Lowest level of a polyomino of 19 squares with free and hard walls

· · A · · ·
B C D · · ·
E F G · H ·
I J K L M N
O P Q · · ·
R S · · · ·

In the union of these 19 unit squares, a particle has the energy ∫|∇ψ|² + ∮αψ², so that ∂ψ/∂n + αψ = 0 on the boundary. Here α = ∞ (hard, ψ = 0) along the left of BEIOR and the left of A; and α = 0 (free, or Neumann) on every other wall. Bound the lowest eigenvalue λ, in the continuum. How does λ respond to a change of one wall?

Bounds are rounded outwards (lower ones down, upper ones up). Gaps come from the printed bounds.

Along a straight run of squares, the energy per unit probability is at least the lowest level of an interval with the same length and end coefficients.

direction | runs | length | α at the ends | level ≥
along x | A | 1 | 0, ∞ | 2.4674
along x | BCD, EFG, OPQ | 3 | 0, ∞ | 0.2741
along x | H | 1 | 0, 0 | 0
along x | IJKLMN | 6 | 0, ∞ | 0.0685
along x | RS | 2 | 0, ∞ | 0.6168
along y | ADGKQ, BEIOR, CFJPS | 5 | 0, 0 | 0
along y | HM | 2 | 0, 0 | 0
along y | L, N | 1 | 0, 0 | 0

No square's two runs are cheaper than H's, so slicing gives only λ ≥ 0.

From above, try a piecewise bilinear ψ with these corner values:

 ·  ·  0  0  ·  ·  ·
 0  1  0  1  ·  ·  ·
 0  1  3  3 19 18  ·
 0  2  4  8 16 19 20
 0  2  5  8 15 19 20
 0  2  4  6  ·  ·  ·
 0  2  3  ·  ·  ·  ·

Summed over A to S, ∫|∇ψ|² = (4 + 6 + 24 + 40 + 16 + 30 + 94 + 28 + 24 + 40 + 76 + 340 + 76 + 6 + 24 + 40 + 52 + 24 + 16)/6 = 160 and ∫ψ² = (4 + 12 + 66 + 130 + 28 + 240 + 772 + 11674 + 48 + 400 + 1444 + 5140 + 10750 + 13692 + 48 + 400 + 1216 + 48 + 280)/36 = 3866/3. So λ ≤ 240/1933 ≤ 0.1242.

Hersch's method gives each shared edge its own number p, and adds p∫ψ² over that edge to the energy on one side and −p∫ψ² on the other, which changes nothing in total. Each square then separates into intervals with these Robin coefficients at their ends (α at walls), and λ is at least the lowest square's level. The table gives each interval's two coefficients and its ground state, with rounded constants and coordinates measured within the square, and adds up the exact levels, each rounded down.

square | x ends: ground state | y ends: ground state | level ≥
A | (∞, 0): sin(πx/2) | (−1.401, 0): cosh(1.54(1−y)) | 2.4674 − 2.3620 = 0.1054
B | (∞, −0.889): sin(0.571x) | (−0.206, 0): cosh(0.470(1−y)) | 0.3257 − 0.2210 = 0.1047
C | (0.889, −0.057): cos(0.778x − 0.85) | (−0.432, 0): cosh(0.709(1−y)) | 0.6060 − 0.5020 = 0.1040
D | (0.057, 0): cos(0.237(1−x)) | (−0.558, 1.401): sin(0.219(1−y) + 0.15) | 0.0559 + 0.0477 = 0.1036
E | (∞, −0.966): sin(0.318x) | (−0.168, 0.206): sin(0.0579(1−y) + 0.27) | 0.1013 + 0.0033 = 0.1046
F | (0.966, −0.534): sinh(0.271x + 0.29) | (−0.167, 0.432): cos(0.421y + 0.38) | −0.0734 + 0.1770 = 0.1036
G | (0.534, 0): cos(0.672(1−x)) | (−0.579, 0.558): cosh(0.589(1−y) + 1.8) | 0.4511 − 0.3465 = 0.1046
H | (0, 0): 1 | (0.107, 0): cos(0.321(1−y)) | 0.1032
I | (∞, −1.046): sinh(0.373x) | (0.082, 0.168): cos(0.493y − 0.16) | −0.1393 + 0.2431 = 0.1038
J | (1.046, −0.543): sinh(0.236x + 0.23) | (0.001, 0.167): cos(0.399y − 0.0025) | −0.0557 + 0.1591 = 0.1034
K | (0.543, −0.815): cosh(0.884x + 0.72) | (0.386, 0.579): cos(0.941y − 0.39) | −0.7821 + 0.8853 = 0.1032
L | (0.815, −0.383): sin(0.324x + 0.38) | (0, 0): 1 | 0.1046
M | (0.383, −0.107): cos(0.464x − 0.69) | (0, −0.107): cosh(0.333y) | 0.2149 − 0.1110 = 0.1039
N | (0.107, 0): cos(0.321(1−x)) | (0, 0): 1 | 0.1032
O | (∞, −0.987): sin(0.197x) | (0.163, −0.082): cos(0.257y − 0.57) | 0.0388 + 0.0658 = 0.1046
P | (0.987, −0.672): sinh(0.562x + 0.65) | (0.492, −0.001): cos(0.648y − 0.65) | −0.3158 + 0.4197 = 0.1039
Q | (0.672, 0): cos(0.738(1−x)) | (0, −0.386): cosh(0.664y) | 0.5451 − 0.4412 = 0.1039
R | (∞, −0.906): sin(0.526x) | (0, −0.163): cosh(0.415y) | 0.2767 − 0.1723 = 0.1044
S | (0.906, 0): cos(0.829(1−x)) | (0, −0.492): cosh(0.764y) | 0.6880 − 0.5843 = 0.1037

Hence λ ≥ 0.1032, set by H, K and N. Subdividing tightens this. Each row below uses the optimal p on its grid for the lower bound, and Rayleigh–Ritz with piecewise biquadratic functions for the upper one. Graded parts grow as 1:3:5:… from both ends.

parts per side | numbers p | functions | lower | upper | gap/upper | time
1 | 25 | 89 | 0.1036 | 0.1129 | 8.2% | 9 ms
2 equal | 126 | 331 | 0.1068 | 0.1116 | 4.3% | 20 ms
4 graded | 556 | 1271 | 0.1091 | 0.1108 | 1.5% | 60 ms
8 graded | 2328 | 4975 | 0.10997 | 0.11050 | 0.48% | 0.2 s
16 graded | 9520 | 19679 | 0.11025 | 0.11044 | 0.17% | 0.9 s

With a single wall changed, the same two methods give these enclosures of λ, for seven of the 16 walls.

wall | α | lower | upper
left of BEIOR | ∞ → 0 | 0.0377 | 0.0390
left of A | ∞ → 0 | 0.1007 | 0.1009
right of ADG | 0 → ∞ | 0.1437 | 0.1468
top of N | 0 → ∞ | 0.3937 | 0.4010
right of Q | 0 → ∞ | 0.1465 | 0.1494
bottom of LMN | 0 → ∞ | 0.612 | 0.627
top of A | 0 → ∞ | 0.1103 | 0.1107